Is there a gap in a chain of 4 species with biased exchange?

Each site of an infinite chain has the states |0⟩, |1⟩, |2⟩, |3⟩, and H = Σhᵢ, where hᵢ acts on 2 consecutive sites as P₁ + P₂ + 2P₃ + P₄ + 2P₅ + 2P₆ + (1/2)P₇, with orthogonal projectors on
P₁: 2|01⟩ − 3|10⟩
P₂: 2|02⟩ − 3|20⟩
P₃: |03⟩ − 2|30⟩
P₄: |12⟩ − 2|21⟩
P₅: |13⟩ − 2|31⟩
P₆: |23⟩ − 4|32⟩
P₇: the span of |11⟩, |22⟩
Bound Δ, the infimum of the positive spectrum over all finite defects and domain walls between zero-energy states.

All bounds are rounded outwards (lower ones down, upper ones up). The factor after “at least” comes from the printed bounds, and is rounded down.

The moves conserve the counts N(1), N(2) and N(3). Up to period 3, the repeating patterns on which no term acts are 0 and 3.

Upper bounds. H maps a finite defect in such patterns only to other shapes and positions of it, and any positive level among these is at least Δ (z is the Bloch phase per step, tried at ±1). A search of hundreds of defects for low levels gave these examples:
- …333 2 333… only hops, in steps of 1. On it 17H = 34 − 8z − 8z⁻¹. At z = 1 this is 18/17.
- …000 3 000… only hops, in steps of 1. On it 5H = 10 − 4z − 4z⁻¹. At z = 1 this is 2/5.
- …000 1 000… only hops, in steps of 1. On it 13H = 13 − 6z − 6z⁻¹. At z = 1 this is 1/13.

On 3 sites, h₁+h₂ splits the strings on which it acts into connected classes. Those with the lowest nonzero levels are:
001 010 100 (and 1 more with this spectrum): [[4,−6,0], [−6,13,−6], [0,−6,9]]/13, eigenvalues 0, 7/13, 19/13
011 101 110 (and 1 more with this spectrum): [[21,−12,0], [−12,26,−12], [0,−12,31]]/26, characteristic polynomial (x − 1)(676x² − 1352x + 363), eigenvalues (26 − √313)/26, 1, (26 + √313)/26
012 021 102 120 201 210: [[33,−26,−30,0,0,0], [−26,72,0,0,−30,0], [−30,0,65,−30,0,0], [0,0,−30,58,0,−26], [0,−30,0,0,65,−30], [0,0,0,−26,−30,97]]/65, eigenvalues 0, 7/13 (×2), 19/13 (×2), 2
112 121 211 (and 1 more with this spectrum): [[7,−4,0], [−4,10,−4], [0,−4,13]]/10, characteristic polynomial (x − 1)(100x² − 200x + 59), eigenvalues (10 − √41)/10, 1, (10 + √41)/10
113 131 311: [[9,−8,0], [−8,20,−8], [0,−8,21]]/10, characteristic polynomial 100x³ − 500x² + 661x − 186, eigenvalues 0.385, 1.61, 3.01
223 232 322: [[21,−16,0], [−16,68,−16], [0,−16,81]]/34, characteristic polynomial 1156x³ − 5780x² + 8125x − 2634, eigenvalues 0.462, 1.80, 2.73

Lower bounds. Let εₘ be the least nonzero level of m consecutive terms with open ends. Terms more than 1 apart commute, so their products are ≥ 0, and ‖h‖ ≤ 2. Squaring the block and adding its translates, as Knabe did, then gives Δ ≥ (mεₘ − 2)/(m − 1), which no length below makes positive. A semidefinite program also finds a γ for which H² − γH splits into positive m-term pieces and positive distant products, so Δ ≥ γ.
m | largest matrix | εₘ ≥ | in the class of | unknowns in the program | γ | seconds
2 | 6 | 0.3195 | 011 | 8 | 0.0769230 | 0.05
3 | 24 | 0.2351 | 0011 | – | not run | 0.02
4 | 60 | 0.1886 | 00011 | – | not run | 0.05
5 | 180 | 0.1592 | 000112 | – | not run | 0.3

A short certificate, checked exactly, is M = {h₁,h₂} + ΣᵢΣ_P aᵢ(P) g(P) Pᵢ ≥ 0, where h = Σg(P) P:
projector | g | a₁, a₂ | g − Σa
P₁, P₂ | 1 | 6/13, 6/13 | 1/13
P₃, P₅, P₆ | 2 | 1/2, 37/26 | 1/13
P₄ | 1 | 1/3, 23/39 | 1/13
P₇ | 1/2 | 1/7, 51/182 | 1/13
The anticommutators have total weight 1 at distance 1, as in H², and farther terms commute and have products ≥ 0. So the translates of M add up to at most H² − (1/13)H, and Δ ≥ 1/13. On each class of connected states on which a term acts, M is
001 010 100 (and 1 more with this spectrum): [[24,−60,36], [−60,150,−90], [36,−90,54]]/169, eigenvalues 0 (×2), 228/169
003 030 300 (and 2 more with this spectrum): [[185,−474,208], [−474,1221,−546], [208,−546,260]]/325, characteristic polynomial x(8125x² − 41650x + 1953), eigenvalues 0, 0.0473, 5.08
011 101 110 (and 1 more with this spectrum): [[2791,−2772,1008], [−2772,4200,−3612], [1008,−3612,5126]]/4732, eigenvalues 0.00168, 0.580, 1.98
012 021 102 120 201 210: [[971,−1222,−1134,540,468,0], [−1222,2804,468,0,−1836,540], [−1134,468,2250,−1584,0,468], [540,0,−1584,1681,468,−1742], [468,−1836,0,468,2250,−2286], [0,540,468,−1742,−2286,4294]]/2535, eigenvalues 0 (×2), 0.0130, 228/169, 1.39, 2.87
013 031 103 130 301 310: eigenvalues 0, 0.0473, 0.121, 2.58, 5.08, …
023 032 203 230 302 320: eigenvalues 0, 0.0835, 0.160, 3.03, 4.65, …
111 (and 1 more with this spectrum): 37/52
112 121 211: eigenvalues 0.00168, 0.605, 1.85
113 131 311: eigenvalues 0.00823, 1.30, 6.03
122 212 221: eigenvalues 0.00503, 0.517, 1.93
123 132 213 231 312 321: eigenvalues 0, 0.0432, 0.0657, 3.16, 4.86, …
223 232 322: eigenvalues 0.0461, 1.85, 4.61
233 323 332: [[221,−1092,832], [−1092,5829,−5844], [832,−5844,10064]]/3757, eigenvalues 0, 0.487, 3.80

The certificate meets the last defect's level, so Δ = 1/13 exactly. The level ε₅ exceeds Δ by a factor of at least 2.0.